Beyond T2 with three-electron density matrices: H₂NNCO with its C–N1–N2–H1 dihedral at 180°, (6e, 6o)

The model geometry is Cs, with these bond lengths in Å: C–O 1.16; C–N1 1.19; N1–N2 1.38; N2–H1, N2–H2 1.02. Angles: C–N1–N2 142°, O–C–N1 164°, H1–N2–N1 108°. Dihedrals: C–N1–N2–H1 121°, O–C–N1–N2 180°. From there the two halves turn rigidly about N1–N2, until the dihedral C–N1–N2–H1 is 180°. H is the Coulomb Hamiltonian of 6 electrons in the 6 natural orbitals of a singlet CASSCF/cc-pVDZ solution, with 12 inner orbitals kept full. This finite model is defined by its integrals in double precision, and its lower bounds say nothing about the continuum.

Orbitals (main atomic weights):
1: σ(N1–N2); N2 2p 44%, N1 2p 33%
2: mixed; N1 2p 70%, C 2p 15%
3: mixed; N1 2p 69%, C 2p 17%
4: π*(C–O, C–N1); C 2p 47%, N1 2p 24%, non-valence 13%
5: π*(C–O, C–N1); C 2p 45%, N1 2p 21%, non-valence 15%
6: σ*(N1–N2); N2 2p 39%, N1 2p 29%

The determinant Φ with occupations |222000⟩ lies at −222.7503 hartree. E is H's lowest singlet eigenvalue, in millihartree (mEh) from there, and −E will be called the correlation energy. How much of the gap that the two-electron conditions leave do the four three-electron conditions close, and which of them matter?

Energy bounds are rounded outwards (lower ones down, upper ones up). The gaps and percentages that follow come from the printed numbers, except the last sentence's shares, which are rounded to add up to 100%.

⟨H⟩ is linear in the one- and two-electron density matrices (the moments), so its minimum under conditions that every state obeys is a lower bound, here certified in interval arithmetic. The minimizing moments are called the optimum. With annihilators a, occupations n = a†a and their total N, ⟨B†B⟩ ≥ 0 for any linear combination B of monomials aa (D), a†a† (Q) or a†a (G). For aaa (T1) or a†aa (T2), the three-electron terms cancel in ⟨B†B + BB†⟩ ≥ 0. The moments are spin-invariant, and obey the sum rules ⟨X(N − 6)⟩ = ⟨XS_z⟩ = 0 for X = 1 or a†a.

Full CI (175 singlet functions) gives a state Ψ with the leading weights |222000⟩ 0.951, |211110⟩ 0.013, |220200⟩ 0.010, |202020⟩ 0.0089, |022002⟩ 0.0070, |121101⟩ 0.0025. Ψ proves E ≤ −92.8081 and is numerically exact, so a lower bound's gap to that is its own slack. With two-electron moments alone:
conditions | E ≥ | gap | gap over −E | seconds
DQG | −98.74 | 5.9319 | 6.4% | 0.3
DQG+T1 | −94.794 | 1.9859 | 2.1% | 0.5
DQG+T1+T2 | −93.230 | 0.4219 | 0.45% | 3.0

T1 and T2 each ask only that a sum of two squares be positive. With three-electron moments as further unknowns, each square can be held positive alone: ⟨B†B⟩ ≥ 0 for B of type aaa (D3) and a†a†a† (Q3), which add up to T1, and a†aa (E3) and a†a†a (F3), which add up to T2. The sum rules, now also with X = a†a†aa, tie the 20 electron triples to the 15 pairs. The unknowns grow from 372 to 3,067, and the new conditions are matrices of these sizes.
operators | size
D3, Q3, spin 1/2 | 70
D3, Q3, spin 3/2 | 20
E3, F3, spin 1/2 | 216
E3, F3, spin 3/2 | 90

Each line below adds some of them to DQG+T1+T2. An eigenvalue is the least value of a condition's mean square over B with coefficients of norm 1, and the last column has those below −10⁻⁵ of the conditions left out, at the optimum found. That optimum is uncertified. Its three-electron moments do not enter ⟨H⟩ and need not be unique, so one violated inequality can sometimes be mended at no cost, even where the whole condition cannot.
added | E ≥ | gap over −E | share of the DQG+T1+T2 gap closed | seconds | eigenvalues
D3 and Q3 | −93.229 | 0.45% | 0.2% | 40 | E3 −0.0029, F3 −0.0031
E3 | −92.8354 | 0.029% | 94% | 53 | Q3 −0.00015, F3 −0.00025
F3 | −92.8364 | 0.030% | 93% | 52 | D3 −0.00009, E3 −0.00015
E3 and F3 | −92.8153 | 0.0078% | 98% | 60 | –
all four | −92.8151 | 0.0075% | 98% | 67 | –

With D3 and Q3, the optimum violates F3, for example on orbitals 1 [σ(N1–N2)], 3 [mixed] and 6 [σ*(N1–N2)]. Take B₁ = a†₃↑a†₆↑a₁↓ and B₂ = a†₁↑a†₃↑a₆↓.
rounded mean of | Ψ | optimum
B₁†B₁ = n₁↓(1−n₃↑)(1−n₆↑) = n₁↓ − n₁↓n₃↑ − n₁↓n₆↑ + n₁↓n₃↑n₆↑ | 0.01823 | 0.01871
B₂†B₂ = (1−n₁↑)(1−n₃↑)n₆↓ | 0.00023 | 0.00010
B₁†B₂ = (1−n₃↑)a†₁↑a†₁↓a₆↓a₆↑ | −0.00197 | −0.00169
In the last column the cross term's size exceeds the Cauchy–Schwarz limit √(0.01871×0.00010) = 0.00137. For B = B₁ + 9B₂, ⟨B†B⟩ = 0.01871 + 81×0.00010 − 18×0.00169 = −0.00361, against 0.00140 in Ψ. T2 lets this pass, because the optimum's ⟨BB†⟩ is about 77, which makes up for it. Imposing this 2×2 block alone gains next to nothing.

The optima can be compared with Ψ. In this selection, n with no arrow counts both spins, and S is an orbital's spin.
rounded mean of | Ψ | all four | DQG+T1+T2 | DQG
n₁ | 1.978 | 1.978 | 1.978 | 1.975
n₂ | 1.961 | 1.961 | 1.961 | 1.957
n₃ | 1.959 | 1.959 | 1.959 | 1.955
n₄ | 0.041 | 0.041 | 0.042 | 0.045
n₅ | 0.039 | 0.039 | 0.039 | 0.042
n₆ | 0.022 | 0.022 | 0.022 | 0.025
a†₄↑a†₄↓a₃↓a₃↑ | −0.102 | −0.102 | −0.102 | −0.109
a†₅↑a†₅↓a₂↓a₂↑ | −0.095 | −0.095 | −0.096 | −0.099
a†₆↑a†₆↓a₁↓a₁↑ | −0.085 | −0.085 | −0.086 | −0.096
S₃·S₄ | −0.010 | −0.010 | −0.010 | −0.011
S₂·S₅ | −0.010 | −0.010 | −0.010 | −0.011

So −92.8151 ≤ E ≤ −92.8081. The three-electron conditions divide the gap by about 0.4219/0.0070 = 60, for 22 times the run time. What is left is the sum of the certificate's squares in Ψ. In the one found, before rounding, F3 holds 49%, E3 holds 47%, D3 holds 3% and the others 1%.